Temple's bound with a proved gap for a 16-site piece of the square lattice in the Hubbard model

The sites, with one orbital each, lie on a square grid:

 1   2   3   4
 5   6   7   8
 9  10  11  12  13
14  15  16

The 23 nearest-neighbour bonds are 1–2–3–4, 5–6–7–8, 9–10–11–12–13, 14–15–16, 1–5, 2–6, 3–7, 4–8, 5–9, 6–10, 7–11, 8–12, 9–14, 10–15 and 11–16. The Hamiltonian is H = −t Σ hᵢⱼ + Σ εᵢnᵢ + U Σ nᵢ↑nᵢ↓, where hᵢⱼ = Σσ (c†ᵢσ cⱼσ + h.c.) hops along a bond. Here t = 1 and U = 2, so energies are in units of t. The site energy εᵢ is 1 on site 9, and 0 elsewhere.

With five electrons and total spin 3/2, this finite lattice model has 24,752 multiplets, with energies E₀ ≤ E₁ ≤ …. We bound E₀ from both sides, using only products of the Hamiltonian with vectors.

Bounds are rounded outwards: lower ones (including Temple's ρ) down, and upper ones (the mean energies) up. Differences and percentages come from the printed numbers.

Temple's inequality says that a state with mean energy m and variance σ² gives E₀ ≥ m − σ²/(ρ − m), provided that m < ρ ≤ E₁. It follows from ⟨(H − E₀)(H − ρ)⟩ ≥ 0. A Ritz value for E₁ is an upper bound, so it can't serve as ρ. But the repulsion is positive, so no level Eⱼ falls as U grows, and at U = 0 all are known. The one-electron levels are −3.1585, −2.1569, −2.0754, −1.2010, −0.9678, −0.7372, −0.3148, 0, 0.1544, 0.3152, 0.8126, 1.1978, 1.3282, 2.0833, 2.4357 and 3.2844. Listing their occupations from the lowest up, the free quartets begin:

level | occupations | energy
E₀ | 2111 | −11.7503
E₁ | 21101 | −11.5171
E₂ | 211001 | −11.2865
E₃ | 2110001 | −10.8641
E₄ | 1211 | −10.7487
E₅ | 1121 | −10.6672

The free E₁ gives ρ = −11.518, but at U = 2 the best trial state has m = −11.333434, which is above it. So start from E₃ ≥ −10.865 and raise U in steps, with the start and the steps planned from the numerical low spectrum up to the final U. Eⱼ ≥ x means that at most j levels lie below x, so finding i of them in a window under x leaves at most j − i below the window, there and at all larger U. Residuals verify each value to 10⁻⁴ (0.3 s in all, without the planning).

U | known | eigenvalues found below that | conclusion
1.85 | E₃ ≥ −10.865 | −10.8722 | E₂ ≥ −10.873
2 | E₂ ≥ −10.873 | −11.0829 | E₁ ≥ −11.083

So ρ = −11.083 is valid at U = 2, whereas such a chain from E₂ is estimated to end near −11.29. The trial states are Lanczos vectors grown from the free ground quartet, which has Σ⟨nᵢ↑nᵢ↓⟩ = 0.0046 + 0.0148 + 0.0231 + 0.0060 + 0.0150 + 0.0392 + 0.0368 + 0.0135 + 0.0028 + 0.0321 + 0.0370 + 0.0177 + 0.0008 + 0.0024 + 0.0147 + 0.0052 = 0.2657, and so m ≈ −11.7503 + 2×0.2657. The tridiagonal matrix begins with −11.22, −3.30, −3.65, −3.82, −3.64 on its diagonal and 0.88, 2.68, 3.19, 3.36 beside it. Lehmann's bound is Temple's for the vector of the same Krylov space that makes it highest. Widths are shares of the 0.115 that m gains in all.

Lanczos steps | m ≥ E₀ | σ² | ρ − m | Temple | width | Lehmann | width
0 | −11.2186 | 0.781 | 0.1356 | −17.0 | 5027% | −17.0 | 5027%
1 | −11.315 | 0.0862 | 0.232 | −11.69 | 326% | −11.66 | 300%
2 | −11.328 | 0.0189 | 0.245 | −11.406 | 68% | −11.391 | 55%
3 | −11.3317 | 0.00588 | 0.2487 | −11.356 | 21% | −11.349 | 15%
4 | −11.332809 | 0.001823 | 0.249809 | −11.3402 | 6.4% | −11.3378 | 4.3%
6 | −11.33322 | 0.000351 | 0.25022 | −11.3347 | 1.3% | −11.33396 | 0.64%
8 | −11.33335 | 0.000226 | 0.25035 | −11.33426 | 0.79% | −11.33361 | 0.23%
10 | −11.333394 | 0.000080 | 0.250394 | −11.33372 | 0.28% | −11.333489 | 0.083%
12 | −11.333416 | 0.000052 | 0.250416 | −11.33363 | 0.19% | −11.333457 | 0.036%
15 | −11.333434 | 0.000017 | 0.250434 | −11.333502 | 0.059% | −11.333446 | 0.010%

Taking E₀ ≈ −11.333434, after one step the upper bound is off by 0.018 and Temple's by 0.36. The inequality allows the admixed states to sit at ρ, 0.250 above E₀, while their typical excitation energy σ²/(m − E₀) is 0.0862/0.018 ≈ 4.8. Temple's last bound is −11.333502, and Lehmann's best gives −11.333446 ≤ E₀ ≤ −11.333434. This quartet is nondegenerate, with the next at least 0.250434 higher.